9 to 25 fermions held together by a power-law potential in two dimensions

N identical fermions move in the two-dimensional continuum at zero total momentum, with H = Σpᵢ²/2m + Σv(rᵢⱼ) over all pairs and v(r) = −1/√r. Units are ħ = m = 1. They have two spin states. Bound the bottom E of the spectrum when these hold 5 + 4, 9 + 2 or 21 + 4 particles.

Bounds are rounded outwards (lower ones down, upper ones up), with each boson energy in the summary rounded up. Gaps come from the printed numbers.

Pairs. At zero total momentum H is the sum over pairs of ap² + v with a = 2/N (Hall–Post), so an even pair is above that operator's lowest even level, and an odd pair above its lowest odd one (0 if there is none). Even pairs outnumber odd ones by at most Σ(column − row) over the Young diagram whose columns are the spin populations.
Stars. H is also half the sum, over each choice of a central particle, of the others moving independently around it in ap² + v with a = 1/(N − 1) (Lévy-Leblond). They must fill its levels by Pauli's rule. Let Fₙ be the sum of the lowest n states; labels such as 1p count the levels within a partial wave. A spin state with n particles then contributes [(N − n)Fₙ + nFₙ₋₁]/2.
Upper bounds come from determinants of oscillator orbitals, the lowest being exp(−r²/2s), filled in the order x, y, xx, xy, …. With Q quanta, their internal kinetic energy is (Q + (N − 1))/2s, and their potential energy is a sum of Talmi integrals Iₖ, the means of v in the densities r²ᵏ exp(−r²/2s). As v is concave in r², any tangent α + λr² lies above it, and that solvable problem bounds E from the same side (envelope theory).

N = 5 + 4. At a = 2/9 the even and odd levels are at least −1.066 and −0.567. The diagram gives −12, so at least 24 of the 36 pairs are odd, and E ≥ 12 × (−1.066) + 24 × (−0.567) ≥ −26.40. At a = 1/8 the lowest states are at or above −1.292 (1s), −0.686 (1p ×2), −0.609 (2s) and −0.498 (1d ×2), so E ≥ 2 F₅ + 5 F₄ + 2 F₃ = 2 × (−3.771) + 5 × (−3.273) + 2 × (−2.664) ≥ −29.24. The determinant has Q = 10 and ⟨H⟩ = 9/s + (567/64)I₀ + (333/16)I₁ − (99/32)I₂ + (117/16)I₃ + (135/64)I₄. At s = 1.34, I₀, I₁, … ≈ −0.9577, −0.7183, −0.6285, −0.5761, −0.5401, so ⟨H⟩ ≈ 6.72 − 26.84 and E ≤ −20.12. The tangent at r = 2.73 has α ≈ −0.7565 and λ ≈ 0.02030, so E ≤ 36α + 18√(18λ) ≤ −16.35.

N = 9 + 2. At a = 2/11 the even and odd levels are at least −1.140 and −0.606. The diagram gives −35, so at least 45 of the 55 pairs are odd, and E ≥ 10 × (−1.140) + 45 × (−0.606) ≥ −38.67. At a = 1/10 the lowest states are at or above −1.392 (1s), −0.739 (1p ×2), −0.656 (2s), −0.537 (1d ×2), −0.502 (2p ×2) and −0.466 (3s), so E ≥ F₉ + 4.5 F₈ + 4.5 F₂ + F₁ = 1 × (−6.070) + 4.5 × (−5.604) + 4.5 × (−2.131) + 1 × (−1.392) ≥ −42.27. The determinant has Q = 18 and ⟨H⟩ = 14/s + (225/32)I₀ + (667/16)I₁ − (287/8)I₂ + (933/16)I₃ − (1117/32)I₄ + (75/4)I₅. At s = 1.5, I₀, I₁, … ≈ −0.9311, −0.6983, −0.6110, −0.5601, −0.5251, −0.4989, so ⟨H⟩ ≈ 9.33 − 37.42 and E ≤ −28.09. The tangent at r = 3.19 has α ≈ −0.6999 and λ ≈ 0.01376, so E ≤ 55α + 28√(22λ) ≤ −23.08.

N = 21 + 4. At a = 2/25 the even and odd levels are at least −1.499 and −0.796. The diagram gives −212, so at least 256 of the 300 pairs are odd, and E ≥ 44 × (−1.499) + 256 × (−0.796) ≥ −269.8. At a = 1/24 the lowest states are at or above −1.863 (1s), −0.989 (1p ×2), −0.878 (2s), −0.718 (1d ×2), −0.672 (2p ×2), −0.623 (3s), −0.579 (1f ×2), −0.553 (2d ×2), −0.526 (3p ×2), −0.498 (4s), −0.492 (1g ×2), −0.475 (2f ×2) and −0.458 (3d ×2), so E ≥ 2 F₂₁ + 10.5 F₂₀ + 10.5 F₄ + 2 F₃ = 2 × (−14.328) + 10.5 × (−13.870) + 10.5 × (−4.719) + 2 × (−3.841) ≥ −231.6. The determinant has Q = 74 and ⟨H⟩ ≈ 49/s − 207.4/s^(1/4). At s = 0.927, ⟨H⟩ ≈ 52.9 − 211.4 and E ≤ −158.5. The tangent at r = 3.06 has α ≈ −0.7146 and λ ≈ 0.01526, so E ≤ 300α + 98√(50λ) ≤ −128.7.

Summary. The first bound puts every pair in the even level. The gap is between the best lower bound and the upper one, relative to the size of the lower bound.
N | no Pauli rule | parity | stars | upper bound | gap
5 + 4 | −38.38 | −26.40 | −29.24 | −20.12 | 24% (parity)
9 + 2 | −62.70 | −38.67 | −42.27 | −28.09 | 27% (parity)
21 + 4 | −449.7 | −269.8 | −231.6 | −158.5 | 32% (stars)
Subtracting the energy of a Gaussian state of as many bosons proves that antisymmetry costs at least −26.40 + 36.82 = 10.42 for N = 9, −38.67 + 60.15 = 21.48 for N = 11 and −231.6 + 431.3 = 199.7 for N = 25.